Casimir bounds for a Heisenberg magnet in a field on a graph of six sites and seven bonds

Site i has spin sᵢ and spin vector Sᵢ (ħ = 1). Enclose the lowest eigenvalue E₀ of
  H = S₁·S₂ + 2S₁·S₃ + 3S₂·S₃ + 3S₂·S₄ + 3S₃·S₅ + 3S₄·S₅ + S₄·S₆ − 3Σᵢ Sᵢᶻ, with all spins 1

Bounds are rounded outwards (lower ones down, upper ones up). Percentages come from the rounded numbers as printed.

Giving each term its own lowest eigenvalue, E₀ ≥ −50. Larger blocks can do better, and the addition of angular momenta solves some of them.

If the spins of two groups of sites add up to p ≥ q, the scalar product of their spin vectors is at least −q(p + 1). Two groups of sites whose spins add up to p and q have, at total spin S, a scalar product of at least [S(S+1) − p(p+1) − q(q+1)]/2. When a block's field μ equals one of its allowed values of S, S(S+1)/2 − μS is least there. Allowing single bonds to take shares of the field, write H as the sum of the left sides in
  2(−S₆ᶻ) ≥ −2
  S₁·S₂ − 2(S₁ + S₂)ᶻ ≥ (6 − 2·2)/2 − 4 = −3
  S₁·S₃ ≥ −1·2 = −2
  S₁·S₃ − (S₁ + S₃)ᶻ ≥ (2 − 2·2)/2 − 1 = −2
  2S₂·S₃ ≥ −2·1·2 = −4
  S₂·S₃ − (S₂ + S₃)ᶻ ≥ −2
  3S₂·S₄ ≥ −3·1·2 = −6
  2S₃·S₅ ≥ −4
  S₃·S₅ − (S₃ + S₅)ᶻ ≥ −2
  S₄·S₅ ≥ −2
  2[S₄·S₅ − (S₄ + S₅)ᶻ] ≥ 2[(2 − 2·2)/2 − 1] = −4
  S₄·S₆ − (S₄ + S₆)ᶻ ≥ −2
The shared terms add up: −2 − 1 = −3 for S₆ᶻ, S₄ᶻ; −1·2 − 1 = −3 for S₁ᶻ, S₂ᶻ; 1 + 1 = 2 for S₁·S₃; −1 − 1 − 1 = −3 for S₃ᶻ; 2 + 1 = 3 for S₂·S₃, S₃·S₅; −1 − 2 = −3 for S₅ᶻ; 1 + 2 = 3 for S₄·S₅. So E₀ ≥ −35.

Allowing stars (a site with some of its neighbours), write H as the sum of the left sides in
  −S₆ᶻ ≥ −1
  S₄·S₅ − (S₄ + S₅)ᶻ ≥ −2
  (5/8)[S₂·(S₁ + S₃) − 2(S₁ + S₂ + S₃)ᶻ] ≥ (5/8)[(6 − 2 − 6)/2 − 4] = −25/8
  (3/8)S₂·(S₁ + S₃ + S₄) ≥ −(3/8)·1·4 = −3/2
  (7/8)[S₃·(S₁ + S₅) − 2(S₁ + S₃ + S₅)ᶻ] ≥ (7/8)[(6 − 2 − 6)/2 − 4] = −35/8
  (7/8)S₃·(S₂ + S₅) ≥ −(7/8)·1·3 = −21/8
  (9/8)S₃·(S₁ + S₂ + S₅) ≥ −(9/8)·1·4 = −9/2
  (7/4)S₄·(S₂ + S₅) ≥ −(7/4)·1·3 = −21/4
  (7/8)[S₄·(S₂ + S₆) − 2(S₂ + S₄ + S₆)ᶻ] ≥ −35/8
  (1/8)[S₄·(S₅ + S₆) − 2(S₄ + S₅ + S₆)ᶻ] ≥ (1/8)[(6 − 2 − 6)/2 − 4] = −5/8
  (1/8)S₅·(S₃ + S₄) ≥ −(1/8)·1·3 = −3/8
Here −1 − (7/8)·2 − (1/8)·2 = −3 for S₆ᶻ, S₄ᶻ, S₅ᶻ; 1 + 7/4 + 1/8 + 1/8 = 3 for S₄·S₅; 5/8 + 3/8 = 1 for S₁·S₂; 5/8 + 3/8 + 7/8 + 9/8 = 3 for S₂·S₃; −(5/8)·2 − (7/8)·2 = −3 for S₂ᶻ, S₁ᶻ, S₃ᶻ; 3/8 + 7/4 + 7/8 = 3 for S₂·S₄; 7/8 + 9/8 = 2 for S₁·S₃; 7/8 + 7/8 + 9/8 + 1/8 = 3 for S₃·S₅; 7/8 + 1/8 = 1 for S₄·S₆. So E₀ ≥ −119/4 = −29.75.

Over all pairs of a group with total spin S, Σ Sᵢ·Sⱼ = [S(S+1) − Σ sᵢ(sᵢ+1)]/2. Allowing fully connected groups, write H as the sum of the left sides in
  −S₆ᶻ ≥ −1
  S₂·S₄ − (S₂ + S₄)ᶻ ≥ −2
  (5/3)S₂·(S₃ + S₄) ≥ −(5/3)·1·3 = −5
  (2/3)[S₃·(S₁ + S₅) − 2(S₁ + S₃ + S₅)ᶻ] ≥ (2/3)[(6 − 2 − 6)/2 − 4] = −10/3
  (1/3)S₃·(S₁ + S₂ + S₅) ≥ −(1/3)·1·4 = −4/3
  (1/6)S₄·(S₂ + S₅) ≥ −(1/6)·1·3 = −1/2
  (1/6)[S₄·(S₂ + S₆) − 2(S₂ + S₄ + S₆)ᶻ] ≥ (1/6)[(6 − 2 − 6)/2 − 4] = −5/6
  (5/6)[S₄·(S₅ + S₆) − 2(S₄ + S₅ + S₆)ᶻ] ≥ (5/6)[(6 − 2 − 6)/2 − 4] = −25/6
  2S₅·(S₃ + S₄) ≥ −2·1·3 = −6
  (1/3)[S₁·S₂ + S₁·S₃ + S₂·S₃ − (S₁ + S₂ + S₃)ᶻ] ≥ (1/3)[(2 − 3·2)/2 − 1] = −1
  (2/3)[S₁·S₂ + S₁·S₃ + S₂·S₃ − 2(S₁ + S₂ + S₃)ᶻ] ≥ (2/3)[(6 − 3·2)/2 − 4] = −8/3
Here −1 − (1/6)·2 − (5/6)·2 = −3 for S₆ᶻ, S₄ᶻ; 1 + 5/3 + 1/6 + 1/6 = 3 for S₂·S₄; −1 − (1/6)·2 − 1/3 − (2/3)·2 = −3 for S₂ᶻ; 5/3 + 1/3 + 1/3 + 2/3 = 3 for S₂·S₃; 2/3 + 1/3 + 1/3 + 2/3 = 2 for S₁·S₃; 2/3 + 1/3 + 2 = 3 for S₃·S₅; −(2/3)·2 − 1/3 − (2/3)·2 = −3 for S₃ᶻ, S₁ᶻ; −(2/3)·2 − (5/6)·2 = −3 for S₅ᶻ; 1/6 + 5/6 + 2 = 3 for S₄·S₅; 1/6 + 5/6 = 1 for S₄·S₆; 1/3 + 2/3 = 1 for S₁·S₂. So E₀ ≥ −167/6 ≥ −27.8334.

Allowing bipartite blocks (two groups with every bond between them), write H as the sum of the left sides in
  −S₁ᶻ ≥ −1
  −S₆ᶻ ≥ −1
  (1/2)S₃·(S₁ + S₅) ≥ −(1/2)·1·3 = −3/2
  (1/2)[S₃·(S₁ + S₅) − 2(S₁ + S₃ + S₅)ᶻ] ≥ (1/2)[(6 − 2 − 6)/2 − 4] = −5/2
  (1/2)S₄·(S₂ + S₅) ≥ −3/2
  (1/2)[S₄·(S₂ + S₆) − 2(S₂ + S₄ + S₆)ᶻ] ≥ −5/2
  (1/2)[S₄·(S₅ + S₆) − 2(S₄ + S₅ + S₆)ᶻ] ≥ −5/2
  S₁·S₂ + S₁·S₃ + S₂·S₃ − (S₁ + S₂ + S₃)ᶻ ≥ (2 − 3·2)/2 − 1 = −3
  (S₂ + S₅)·(S₃ + S₄) ≥ −2·3 = −6
  (S₂ + S₅)·(S₃ + S₄) − (S₂ + S₃ + S₄ + S₅)ᶻ ≥ (2 − 2·6)/2 − 1 = −6
Here −1 − (1/2)·2 − 1 = −3 for S₁ᶻ; −1 − (1/2)·2 − (1/2)·2 = −3 for S₆ᶻ; 1/2 + 1/2 + 1 = 2 for S₁·S₃; 1/2 + 1/2 + 1 + 1 = 3 for S₃·S₅, S₂·S₄, S₄·S₅; −(1/2)·2 − 1 − 1 = −3 for S₃ᶻ, S₂ᶻ; −(1/2)·2 − (1/2)·2 − 1 = −3 for S₅ᶻ, S₄ᶻ; 1/2 + 1/2 = 1 for S₄·S₆; 1 + 1 + 1 = 3 for S₂·S₃. So E₀ ≥ −55/2 = −27.5.

For an upper bound, take the state with
  S₁ + S₂ + S₅ (spin 3) and S₃ + S₄ (spin 2) coupled to spin 1 up, with scalar product −8 and ⟨S₁ᶻ⟩ = ⟨S₂ᶻ⟩ = ⟨S₅ᶻ⟩ = 2/3, ⟨S₃ᶻ⟩ = ⟨S₄ᶻ⟩ = −1/2
  S₆ᶻ = 1
In a group of sites at its largest spin p, Sᵢ acts as sᵢ/p times the group's spin, and an inner bond gives sᵢsⱼ. The moments follow from a rule: if spins p and q are coupled to total spin S with Sᶻ = S, the first has the mean z component [S(S+1) + p(p+1) − q(q+1)]/(2S + 2). A bond between separate factors of the state gives ⟨Sᵢᶻ⟩⟨Sⱼᶻ⟩. This gives ⟨H⟩ = 1 + 2·(−4/3) + 3·(−4/3) + 3·(−4/3) + 3·(−4/3) + 3·(−4/3) − 1/2 − 3·2 = −145/6 ≤ −24.1666.

Hence −27.5 ≤ E₀ ≤ −24.1666, a gap of 14% of the trial energy's depth below the spectrum's mean (at 0). Numerically (uncertified) E₀ ≈ −25.1850, so the lower bound has 69% of the slack.